Which solvable potential comes closest to a sum of two powers in two dimensions?

In the continuum in two dimensions, H = −∇² + V(r) (ħ = 1, mass ½), with V(r) = r^(1/3) − 4/r. With n radial nodes, bound the levels (n = 0, m = 0), (n = 0, |m| = 1), (n = 0, |m| = 2) and (n = 2, m = 0) by pointwise comparison with solvable potentials. Errors, in brackets, are relative to the kinetic energy.

Bounds are rounded outwards (lower ones down, upper ones up). Errors and the gap come from the printed numbers.

Let U be V plus the centrifugal term. If U − W ≥ c everywhere, min–max puts each level above c plus W's level, and U − W ≤ c puts it below. Each c is proved in interval arithmetic, for rounded parameters. Only some of the forms tried are listed. On each side the last is the best, leaving aside any that barely improves on a simpler one. Errors are measured from the middle of the node count's interval.

For n = 0, m = 0, U = r^(1/3) − 4/r − 0.25/r², and a validated node count gives −15.4055 < E < −15.4054, with a kinetic energy near 16.2.
- The Coulomb form, W = s(s − 1)/r² − b/r, has the level −b²/(2n + 2s)². With s = 0.5 and b = 4.02: W = −0.25/r² − 4.02/r and U − W ≥ 0.6598, tightest at r ≈ 0.12. Adding −(4.02/1)² ≈ −16.1604 gives E ≥ −15.501 (0.59%).
- From below, the search found no gain from moving s away from 0.5 in the Coulomb form.
- The oscillator form, W = s(s − 1)/r² + b²r², has the level b(4n + 2s + 1). With s = 0.5 and b = 4.22: W = −0.25/r² + 17.8084r² and U − W ≤ −11.65, tightest at r ≈ 0.49. Adding 4.22·2 ≈ 8.44 gives E ≤ −3.2 (75%).
- From above, the search found no gain from moving s away from 0.5 in the oscillator form.
The gap is 76%. This is how far the two best curves lie from U:
r | 0.027 | 0.085 | 0.21 | 0.42 | 0.72
probability inside r | 2% | 15% | 50% | 85% | 98%
Coulomb, below | 0.4 | 0.02 | 0.03 | 0.1 | 0.3
oscillator, above | 136.2 | 35.1 | 7.6 | 0.3 | 2.2

For n = 0, |m| = 1, U = r^(1/3) − 4/r + 0.75/r², and a validated node count gives −0.68355 < E < −0.68354, with a kinetic energy near 2.12.
- Coulomb, with s = 1.5 and b = 4.35: W = 0.75/r² − 4.35/r and U − W ≥ 1.3496, tightest at r ≈ 1.0. Adding −(4.35/3)² ≈ −2.1025 gives E ≥ −0.753 (3.3%).
- Oscillator, with s = 1.5 and b = 0.691: W = 0.75/r² + 0.477481r² and U − W ≤ −2.539, tightest at r ≈ 1.7. Adding 0.691·4 ≈ 2.764 gives E ≤ 0.23 (43%).
- The trigonometric Rosen–Morse form, W = s(s − 1)α²/sin²(αr) − bα cot(αr), has the level −b²/(2n + 2s)² + α²(n + s)² inside a wall at π/α. With α = 0.33, s = 1.52 and b = 4.25: W = 0.08607456/sin²(0.33r) − 1.4025 cot(0.33r) and U − W ≤ 1.02816, tightest at r ≈ 1.6. Adding 0.5016² − (4.25/3.04)² ≈ −1.70288 gives E ≤ −0.6747 (0.42%).

For n = 0, |m| = 2, U = r^(1/3) − 4/r + 3.75/r², and a validated node count gives 0.81120 < E < 0.81121, with a kinetic energy near 1.05.
- Coulomb, with s = 2.5 and b = 5.09: W = 3.75/r² − 5.09/r and U − W ≥ 1.7929, tightest at r ≈ 2.4. Adding −(5.09/5)² ≈ −1.0363 gives E ≥ 0.756 (5.3%).
- The Pöschl–Teller form, W = α²s(s − 1)/sinh²(αr) − α²b(b + 1) sech²(αr), has the level −α²(b − s − 2n)² if b > s + 2n. With α = 0.36, s = 1.76 and b = 3.56: W = 0.17335296/sinh²(0.36r) − 2.10387456 sech²(0.36r) and U − W ≥ 1.1954, tightest at r ≈ 1.4 and 3.6. Adding −(0.36·1.8)² ≈ −0.4199 gives E ≥ 0.775 (3.4%).
- Oscillator, with s = 2.5 and b = 0.29: W = 3.75/r² + 0.0841r² and U − W ≤ −0.637, tightest at r ≈ 3.2. Adding 0.29·6 ≈ 1.740 gives E ≤ 1.11 (28%).
- Trigonometric Rosen–Morse, with α = 0.21, s = 2.6 and b = 4.95: W = 0.183456/sin²(0.21r) − 1.0395 cot(0.21r) and U − W ≤ 1.42358, tightest at r ≈ 1.5 and 3.6. Adding 0.546² − (4.95/5.2)² ≈ −0.60804 gives E ≤ 0.8156 (0.42%).

For n = 2, m = 0, U = r^(1/3) − 4/r − 0.25/r², and a validated node count gives 0.936 < E < 0.937, with a kinetic energy near 1.10.
- Coulomb, with s = 0.5 and b = 5.11: W = −0.25/r² − 5.11/r and U − W ≥ 1.801, tightest at r ≈ 2.5. Adding −(5.11/5)² ≈ −1.044 gives E ≥ 0.75 (17%).
- Trigonometric Rosen–Morse, with α = 0.2, s = 1 and b = 4.82: W = −0.964 cot(0.2r) and U − W ≤ 1.521, tightest at r ≈ 0.83 and 5.5. Adding 0.6² − (4.82/6)² ≈ −0.285 gives E ≤ 1.24 (28%).

By these comparisons, the step from (n = 0, |m| = 2) up to (n = 2, m = 0) is between −0.07 and 0.47, which leaves their order open.